Temple and Schur bounds for Fe₃Cr₂ as a 5-site fragment of the triangular lattice

Sites 1, 2, 4 are Fe³⁺ (s = 5/2); sites 3, 5 are Cr³⁺ (s = 3/2). H = Σ J Sᵢ·Sⱼ over 6 bonds (model values, cm⁻¹):
J = 20 on 1–2, 2–4
J = 10 on 1–3, 3–4
J = 8 on 2–3
J = 3 on 3–5
Bound E(S), the lowest energy of total spin S, and find the ground state's spin.

Bounds are rounded outwards (lower ones down, upper ones up), and the squared elements w and the terms of Schur's sum are rounded up. Errors and differences come from the printed numbers.

With S(…) summing spins, H is H₀ = 20 S(1,4)·S₂ + 10 S(1,2,4)·S₃ plus V = −2 S₂·S₃ + 3 S₃·S₅. If S(1,4), S(1,2,4) and S(1,2,3,4) have spins a, b and c, H₀ has Kambe's levels ε = −10 a(a+1) + 5 b(b+1) + 5 c(c+1) − 106.25. Piece by piece,
  −2 S₂·S₃ ≥ −2×(5/2)×(3/2) = −7.5
  3 S₃·S₅ ≥ −3×(3/2)×(3/2 + 1) = −11.25
So V ≥ −7.5 − 11.25 = −18.75.

By Weyl, a sector's nth level is at least its nth ε − 18.75; ρ is this bound for n = 2. Its first Kambe state has ⟨H⟩ = η ≥ E, where each bond of V adds J × projection factors × the dot product of the groups it joins. V's squared elements w to other states follow from 6j symbols, and only nonzero ones are listed. Temple gives E ≥ η − Σw/(ρ − η) if η < ρ. The Schur complement gives E ≥ L if L < ρ and Σ w/(ε − 18.75 − L) ≤ η − L.

S = 5/2, 66 multiplets: (a, b, c) = (5, 5/2, 1) at ε = −352.5, (5, 5/2, 2) at −332.5, (5, 5/2, 3) at −302.5, (5, 7/2, 2) at −297.5, …
  η = −352.5 − 2×(−5/7)×(−21/4) + 3×(−3/4)×(3/2) = −363.375, and ρ = −351.25.
  To (5, 5/2, 2) at −332.5: w = 3²×1323/320 < 37.21
  Temple: E ≥ −363.375 − 37.21/12.125 ≥ −366.45.
  Schur: L = −365.92 works, as 37.21/14.67 ≤ 2.537 ≤ 2.545.

S = 3/2, 52 multiplets: (a, b, c) = (5, 5/2, 1) at ε = −352.5, (5, 5/2, 2) at −332.5, (5, 5/2, 3) at −302.5, (5, 7/2, 2) at −297.5, …
  η = −352.5 − 2×(−5/7)×(−21/4) + 3×(−3/4)×(−1) = −357.75, and ρ = −351.25.
  To (5, 5/2, 2) at −332.5: w = 3²×63/20 = 28.35
  Temple: E ≥ −357.75 − 28.35/6.5 ≥ −362.12.
  Schur: L = −360.74 works, as 28.35/9.49 ≤ 2.988 ≤ 2.99.

S = 1/2, 29 multiplets: (a, b, c) = (5, 5/2, 1) at ε = −352.5, (5, 5/2, 2) at −332.5, (5, 7/2, 2) at −297.5, (4, 3/2, 1) at −277.5, …
  η = −352.5 − 2×(−5/7)×(−21/4) + 3×(−3/4)×(−5/2) = −354.375, and ρ = −351.25.
  To (5, 5/2, 2) at −332.5: w = 3²×63/64 < 8.86
  Temple: E ≥ −354.375 − 8.86/3.125 ≥ −357.22.
  Schur: L = −356.18 works, as 8.86/4.93 ≤ 1.798 ≤ 1.805.

Diagonalization certifies −364.76505 ≤ E(5/2) ≤ −364.76504. Errors from that upper end, relative to η − E ≈ −363.375 + 364.76504 = 1.39004, with Schur and Ritz keeping the lowest Kambe states exactly:
  Weyl: ≥ −371.25 (467%)
  Temple: ≥ −366.45 (121%)
  1 state: ≥ −365.92 (83%), ≤ −363.375 (100%)
  2 states: ≥ −364.778 (0.93%), ≤ −364.729 (2.6%)
  3 states: ≥ −364.7688 (0.27%), ≤ −364.753 (0.87%)
  5 states: ≥ −364.76513 (<0.01%), ≤ −364.76466 (0.027%)
Second-order perturbation theory, −363.375 − 37.21/20 ≈ −365.24, is too low by 34% of η − E.

For other spins Weyl gives E(7/2) ≥ −351.25 from (5, 5/2, 2), E(9/2) ≥ −321.25 from (5, 5/2, 3), E(11/2) ≥ −281.25 from (5, 5/2, 4), and no less for the rest. So S = 5/2 is lowest, by between −360.74 + 364.76504 = 4.02504 and −357.75 + 364.76505 = 7.01505 cm⁻¹.